La¹³⁺ with a weaker or stronger exclusion principle

La¹³⁺ (ruthenium-like lanthanum) has 44 electrons and a fixed nucleus, with H = Σᵢ(−½∇ᵢ² − 57/rᵢ) + W (continuum, nonrelativistic, atomic units), where W sums 1/rᵢⱼ over 946 pairs. Suppose that the electrons were fermions with g spin states: g = 2 is the real case, and g = 44 has the same lowest energy as bosons. Bound the lowest energy E(g) for g = 1, 2, 3, 6, 8 and 44.

Bounds on energies and on their ratios are rounded outwards (lower ones down, upper ones up). Gaps and percentages come from the printed numbers.

Without W, shell n holds gn² particles at −1624.5/n²:

g | shell populations | Σ 1/(2n²) | E(g) ≥
1 | 1, 4, 9, 16, 14 | 57/25 | −7408
2 | 2, 8, 18, 16 | 7/2 | −11372
3 | 3, 12, 27, 2 | 73/16 | −14824
6 | 6, 24, 14 | 61/9 | −22021
8 | 8, 32, 4 | 74/9 | −26714
44 | 44 | 22 | −71478

Smearing the 44 electrons to Gaussians of width s lowers their repulsion, and their difference from a screening charge (charges q shaped like exp(−r²/a²)) has a positive Coulomb energy. Dropping that square gives Onsager's inequality W ≥ Σᵢu(rᵢ) − D, with u(r) = maxₛ[Σq erf(r/√(a² + s²))/r − 1/(√(2π)s)] and D = ΣΣqq′/√(π(a² + a′²)). That leaves independent electrons, whose lowest levels we add up. This holds for every g, with g(2l + 1) places in each level of −½∇² − 57/r + u.

For g = 1, (q, a) = (2, 0.044), (6.4, 0.13), (16.3, 0.34), (19.1, 0.89) gives D ≤ 1743.61 and, per electron, the lower bounds 1s −1467.89, 2s −275.64, 2p³ −270.10, 3s −81.01, 3p³ −77.87, 3d⁵ −71.63, 4s −28.36, 4p³ −26.73, 4d⁵ −23.55, 4f⁷ −19.02, 5s −11.87, 5p³ −11.10, 5d⁵ −9.65, 5f⁵ −7.70, so E(1) ≥ −3717.96 − 1743.61 ≥ −5462. Hartree–Fock for 1s 2s 2p³ 3s 3p³ 3d⁵ 4s 4p³ 4d⁵ 4f⁷ 5s 5p³ 5d⁵ 5f⁵ gives E(1) ≤ −5378.

For g = 2, (q, a) = (1.8, 0.026), (5.8, 0.076), (16.5, 0.2), (19.8, 0.58) gives D ≤ 2748.22 (the unrounded sum of self-energies near 49.7, 177, 543, 270 and cross terms near 147, 166, 69.3, 505, 222, 601) and, per electron, the lower bounds 1s² −1383.50, 2s² −225.20, 2p⁶ −214.45, 3s² −56.56, 3p⁶ −51.74, 3d¹⁰ −42.53, 4s² −18.55, 4p⁶ −16.68, 4d⁸ −13.29, so E(2) ≥ −5596.46 − 2748.22 ≥ −8345. Hartree–Fock for [Kr] 4d⁸ gives E(2) ≤ −8169.

For g = 3, (q, a) = (2.4, 0.023), (9.3, 0.077), (23, 0.24), (9.1, 0.47) gives D ≤ 3727.38 and, per electron, the lower bounds 1s³ −1317.18, 2s³ −189.11, 2p⁹ −174.49, 3s³ −40.39, 3p⁹ −34.87, 3d¹⁵ −24.66, 4s² −14.19, so E(3) ≥ −6922.56 − 3727.38 ≥ −10650. Hartree–Fock for 1s³ 2s³ 2p⁹ 3s³ 3p⁹ 3d¹⁵ 4s² gives E(3) ≤ −10385.

For g = 6, (q, a) = (3.1, 0.017), (4, 0.042), (19.9, 0.1), (16.8, 0.34) gives D ≤ 5570.10 and, per electron, the lower bounds 1s⁶ −1178.95, 2s⁶ −138.11, 2p¹⁸ −115.33, 3s⁶ −30.66, 3p⁸ −24.89, so E(6) ≥ −10361.38 − 5570.10 ≥ −15932. Hartree–Fock for 1s⁶ 2s⁶ 2p¹⁸ 3s⁶ 3p⁸ gives E(6) ≤ −15465.

For g = 8, (q, a) = (3.5, 0.016), (5.3, 0.037), (26.5, 0.11), (8.4, 0.29) gives D ≤ 7174.47 and, per electron, the lower bounds 1s⁸ −1097.26, 2s⁸ −105.09, 2p²⁴ −79.54, 3s⁴ −24.40, so E(8) ≥ −11625.36 − 7174.47 ≥ −18800. Hartree–Fock for 1s⁸ 2s⁸ 2p²⁴ 3s⁴ gives E(8) ≤ −18190.

For g = 44, (q, a) = (0.84, 0.0073), (8.7, 0.015), (22.7, 0.029), (11.7, 0.057) gives D ≤ 24965.18 (the unrounded sum of self-energies near 38.6, 2013, 7089, 958 and cross terms near 494, 719, 193, 6825, 1949, 4686) and, per electron, the lower bounds 1s⁴⁴ −446.79, so E(44) ≥ −19658.76 − 24965.18 ≥ −44624. Hartree–Fock for 1s⁴⁴ gives E(44) ≤ −42340. By hand, 44 copies of exp(−ζr) with ζ = 57 − 5 × 43/16 = 43.5625 give −44ζ²/2 ≤ −41749.

Each gap, split by evaluating the steps in the determinant, against its exchange and self-interaction energy X (uncertified):

g | gap | gap/upper bound's size | smearing loss | dropped square | the rest | X | gap/X
1 | 84 | 1.6% | 31 | 51 | 2 | 149 | 0.56
2 | 176 | 2.2% | 77 | 98 | 1 | 187 | 0.94
3 | 265 | 2.6% | 118 | 143 | 4 | 219 | 1.2
6 | 467 | 3.0% | 206 | 255 | 6 | 271 | 1.7
8 | 610 | 3.4% | 267 | 337 | 6 | 307 | 2.0
44 | 2284 | 5.4% | 899 | 1361 | 24 | 570 | 4.0

Thomas–Fermi theory would make E proportional to g^(2/3), which ratios of the bounds can test.

g | (g/2)^(2/3) | E(g)/E(2), certified | that scaling is
1 | 0.630 | 0.644 to 0.669 | too small
3 | 1.310 | 1.244 to 1.304 | too large
6 | 2.080 | 1.853 to 1.951 | too large
8 | 2.520 | 2.179 to 2.302 | too large
44 | 7.851 | 5.073 to 5.463 | too large

So the exclusion principle costs La¹³⁺ between 33995 and 36455 hartree.